Rotational levels of ⁴⁰Ca²⁸Si up to J = 80

For the ³Σ⁻ state of ⁴⁰Ca²⁸Si, with electron spin ignored, let ρ = r/(2.789 Å) > 0 be the scaled bond length and z = 1 − 1/ρ. At rotational quantum number J, in cm⁻¹,

H_J = 0.1317(−d²/dρ² + J(J + 1)/ρ²) + V, V = 138700z² − 162000z³ − 290000z⁴ − 285000z⁵ + 7000000z⁶.

The constant B = 0.1317 belongs to the reduced mass 16.456 u. V was fitted to B3LYP/def2-TZVPP energies from 2.48 to 3.28 Å (rms error 1 cm⁻¹ about its unrounded minimum) and made to keep a single well outside that range; the rounded numbers define H_J.

Bound the lowest eigenvalue E(J) for J ≤ 80, and the rotational constant B₀ = 0.1317⟨1/ρ²⟩ of the J = 0 state. All claims are about this model, not about experiment.

Bounds, including the coefficients of linear ones, the range of B₀'s percentage change and any figure marked "at least", are rounded outwards (lower ones down, upper ones up). Gaps and percentages come from the printed numbers.

By Sturm's theorem V ≥ 102200z² for all z < 1. The right side is Kratzer's potential, 102200/ρ² − 204400/ρ + 102200. Its 1/ρ² term joins the centrifugal one, leaving a Coulomb problem at any J. With g = 102200/0.1317 = 776006.074 and n = ½ + √(g + (J + ½)²),

E(J) ≥ 102200·(1 − g/n²).

At J = 0, n = 881.412212 and E ≥ 115.9; at J = 80, n = 885.082571 and E ≥ 960.8. The curve 102000z², also under V and with its own g = 774487.472, gives a lower bound β on the next level when n is raised by 1.

Trial functions ρ^p exp(−bρ) have rational moments. For J = 0 take p = 1021.9 and b = 1020, so that (2043.8 − k)⟨zᵏ⁺¹⟩ = (3.8 − 2k)⟨zᵏ⟩ + k⟨zᵏ⁻¹⟩ and ⟨z⟩ = 0.00186, ⟨z²⟩ = 0.000491162, ⟨z³⟩ = 1.773×10⁻⁶, ⟨z⁴⟩ = 7.201×10⁻⁷, ⟨z⁵⟩ = 1.99×10⁻⁹ and ⟨z⁶⟩ = 1.76×10⁻⁹. The kinetic energy is 0.1317·1020²/2042.8 = 67.0749 and ⟨V⟩ = 68.1242 − 0.2872 − 0.2088 − 0.0006 + 0.0123. The sum ε, rounded up below, is an upper bound, and with the variance σ² Temple's lower bound is ε − σ²/(β − ε).

J | Kratzer's bound | p | b | ε | σ² | β | Temple's bound
0 | 115.9 | 1021.9 | 1020 | 134.715 | 18.8 | 346.8 | 134.626
20 | 171.1 | 1022.3 | 1020 | 189.831 | 18.7 | 401.8 | 189.741
40 | 331.1 | 1020.5 | 1017 | 349.676 | 19.0 | 561.2 | 349.586
60 | 594.8 | 1018.45 | 1013 | 613.515 | 19.2 | 824.1 | 613.422
80 | 960.8 | 1014.2 | 1006 | 980.122 | 19.8 | 1188.8 | 980.026

At J = 80 the gap between the bounds, relative to the rotational energy 845.4, is 2.3% with Kratzer's curve (200 ms) and 0.011% with Temple's (70 ms, given β). Mixing in the powers ρ^(p−2) to ρ^(p+2) gives [980.096536, 980.096577], or 4.8×10⁻⁶% (4 ms, given β, p and b), and with ρ^(p−4) to ρ^(p+4) the gap is 1.2×10⁻⁷% (6 ms). Those nine functions give 134.691473 ≤ E(0) ≤ 134.691474, 189.806836 ≤ E(20) ≤ 189.806837, 349.652081 ≤ E(40) ≤ 349.652082, 613.489731 ≤ E(60) ≤ 613.489732 and 980.096570 ≤ E(80) ≤ 980.096571.

H_J is linear in λ = J(J + 1), so E is a minimum of linear functions and concave in λ. It lies above the chord from λ = 0 to 6480, and below the line given by the J = 0 trial function, whose ⟨1/ρ²⟩ is 2040²/(2043.8·2042.8). For all 81 values of J at once,

134.691 + 0.130463λ ≤ E(J) ≤ 134.715 + 0.131275λ.

At J = 40 (λ = 1640) this reads 348.65032 ≤ E ≤ 350.006. The chord loses 1.0 there, against 19 for Kratzer's curve.

B₀ is the slope at λ = 0, so it lies between the slopes of the chords on either side. The operator is just as well defined for the unphysical λ = ±¼. Thirteen functions give E ≥ 134.6586530296 at λ = −¼, E ≤ 134.6914730096 at 0 and E ≥ 134.7242929736 at ¼, so 0.131279856 ≤ B₀ ≤ 0.131279920. Zero-point motion thus changes the rotational constant of ⁴⁰Ca²⁸Si by −0.3191% to −0.3189%. Dunham's first-order estimate, with ω = 2√(0.1317·138700) and a₁ = −162000/138700 − 2, is B + 3B²(1 + a₁)/ω = 0.13128266, too high by at least 2.7×10⁻⁶.

Concavity also makes the rigid rotor E(0) + B₀λ an upper bound. Its certified excess, beside the usual centrifugal estimate (0.1317²/138700)λ², is:

J | excess | estimate
20 | [0.022175, 0.022205] | 0.022059
40 | [0.33835, 0.33847] | 0.33634
60 | [1.68601, 1.68626] | 1.6752
80 | [5.28836, 5.28879] | 5.2510

At J = 80 the estimate is too low by at least 0.037.

Gaps and ratios use the printed bounds unless stated. Intermediate decimals and uncertified values are each rounded from full precision.